Making a bootstrap see the offset charge of a loop of three Josephson junctions

Superconducting islands 1 and 2 and the ground, 0, are joined by the junctions 1–0, 1–2 (area 0.75) and 2–0. A junction of the default area, 1, has capacitance C and Josephson energy 1, in units of e²/2C. A further capacitance C joins each of 1–0 and 2–0. H = 4(n − g)ᵀc⁻¹(n − g) + V, where c is the capacitance matrix in units of C, nⱼ = −i ∂/∂φⱼ counts Cooper pairs, with no cut-off, the offset charges are g = (0.3, 0.75), and
  V = −cos φ₁ − cos φ₂ − 0.75 cos(φ₁ − φ₂).
Bound the ground energy E₀.

Bounds, including those on ε and the shift, are rounded outwards (lower ones down, upper ones up). Gaps and percentages come from the printed numbers.

Here c = [2.75, −0.75; −0.75, 2.75], so the charging energy at g = 0 is (11n₁² + 6n₁n₂ + 11n₂²)/7. With the offsets it is (4400n₁² + 2400n₁n₂ + 4400n₂² − 4440n₁ − 7320n₂ + 3411)/2800. With uⱼ = exp(iφⱼ), n − g has the same commutators as n, so squares alone can't prove more than the ground energy at g = 0. But charges are integers, which makes each of these products P nonnegative:
  n₁(n₁ − 1), n₂(n₂ − 1), (n₁ + n₂ − 1)(n₁ + n₂ − 2), (n₁ − n₂)(n₁ − n₂ + 1)

The bound that ignores the offset is min ε, where ε is the local energy of any exp F at g = 0. Take
  F = 0.42 cos φ₁ + 0.42 cos φ₂ + 0.22 cos(φ₁ − φ₂)
  ∂₁F = −0.42 sin φ₁ − 0.22 sin(φ₁ − φ₂)
  ∂₂F = −0.42 sin φ₂ + 0.22 sin(φ₁ − φ₂)
  ε = (−11638 − 15596 cos φ₁ − 15596 cos φ₂ + 4851 cos 2φ₁ + 2646 cos(φ₁ + φ₂) − 11296 cos(φ₁ − φ₂) + 4851 cos 2φ₂ + 3696 cos(2φ₁ − φ₂) + 3696 cos(φ₁ − 2φ₂) + 1936 cos(2φ₁ − 2φ₂))/35000
A sum of squares proves ε ≥ −1.12, so E₀ ≥ −1.12. With more harmonics,
  F = 0.46 cos φ₁ + 0.46 cos φ₂ + 0.36 cos(φ₁ − φ₂) − 0.04 cos(2φ₁ − φ₂) − 0.04 cos(φ₁ − 2φ₂)
  ε = (−17166 − 14596 cos φ₁ − 14596 cos φ₂ + 6279 cos 2φ₁ + 2942 cos(φ₁ + φ₂) + 2872 cos(φ₁ − φ₂) + 6279 cos 2φ₂ − 1976 cos(2φ₁ − φ₂) − 1976 cos(φ₁ − 2φ₂) − 1748 cos(3φ₁ − φ₂) + 4264 cos(2φ₁ − 2φ₂) − 1748 cos(φ₁ − 3φ₂) − 1728 cos(3φ₁ − 2φ₂) − 1728 cos(2φ₁ − 3φ₂) + 172 cos(4φ₁ − 2φ₂) + 232 cos(3φ₁ − 3φ₂) + 172 cos(2φ₁ − 4φ₂))/35000
Now ε ≥ −1.03, so E₀ ≥ −1.03. On the charge states (0, 0), (0, 1), (0, 2), (1, 0), (1, 1),
  H = [3411/2800, −0.5, 0, −0.5, 0; −0.5, 491/2800, −0.5, −0.375, −0.5; 0, −0.5, 6371/2800, 0, −0.375; −0.5, −0.375, 0, 3371/2800, −0.5; 0, −0.5, −0.375, −0.5, 2851/2800],
and the vector (0.41, 1, 0.24, 0.47, 0.52) gives E₀ ≤ −0.58.

Level L imposes ⟨O†O⟩ ≥ 0 on products of up to L of V's exponentials, or up to L − 1 and one charge, and ⟨O†PO⟩ ≥ 0 on products of up to L − 1. The duals are checked exactly. The gap is the distance to the best upper bound, relative to the shift E₀(g) − E₀(0) ≈ 0.0454.

L | free moments | lower bound without P | with P | gap | seconds
1 | 20 | −1.119 | −1.118 | 6.9 | 0.03
2 | 98 | −0.88177 | −0.84152 | 0.78 | 0.4
3 | 248 | −0.8545 | −0.8094 | 0.070 | 9

A trial state with all |nⱼ| ≤ 15 gives E₀ ≤ −0.8062. At g = 0, the last bound without P and a similar trial state put E₀(0) in [−0.8545, −0.8516], so the shift lies in [0.0422, 0.0483]. At level 2 the heaviest term with P is about 0.59 O†PO, with P = n₁(n₁ − 1) and O ≈ 1 − 0.1u₁ − 0.1u₂ + 0.1u₂⁻¹ − 0.2u₁⁻¹ − 0.1u₁u₂⁻¹, rounded to tenths and without any smaller terms.

kept at level 2 (selected cases) | lower bound | part of the full gain
no P | −0.88177 | 0%
only ⟨P⟩ ≥ 0 | −0.88177 | 0%
only single islands' P | −0.84152 | 100%
only P = n₁(n₁ − 1) | −0.85244 | 72.9%
only P = n₂(n₂ − 1) | −0.86248 | 47.9%
only P = (n₁ + n₂ − 1)(n₁ + n₂ − 2) | −0.88177 | 0%
everything | −0.84152 | 100%

The last optimum without P has ⟨n⟩ = g, and its least ⟨P⟩ is ⟨n₁(n₁ − 1)⟩ = 0.029, so ⟨P⟩ ≥ 0 by itself doesn't exclude it.

As the first offset varies, with the products P shifted to follow it:

g₁ | E₀, from level 2 and a trial state
0 | [−0.863, −0.828]
0.2 | [−0.858, −0.818]
0.4 | [−0.824, −0.793]
0.6 | [−0.817, −0.787]
0.8 | [−0.848, −0.809]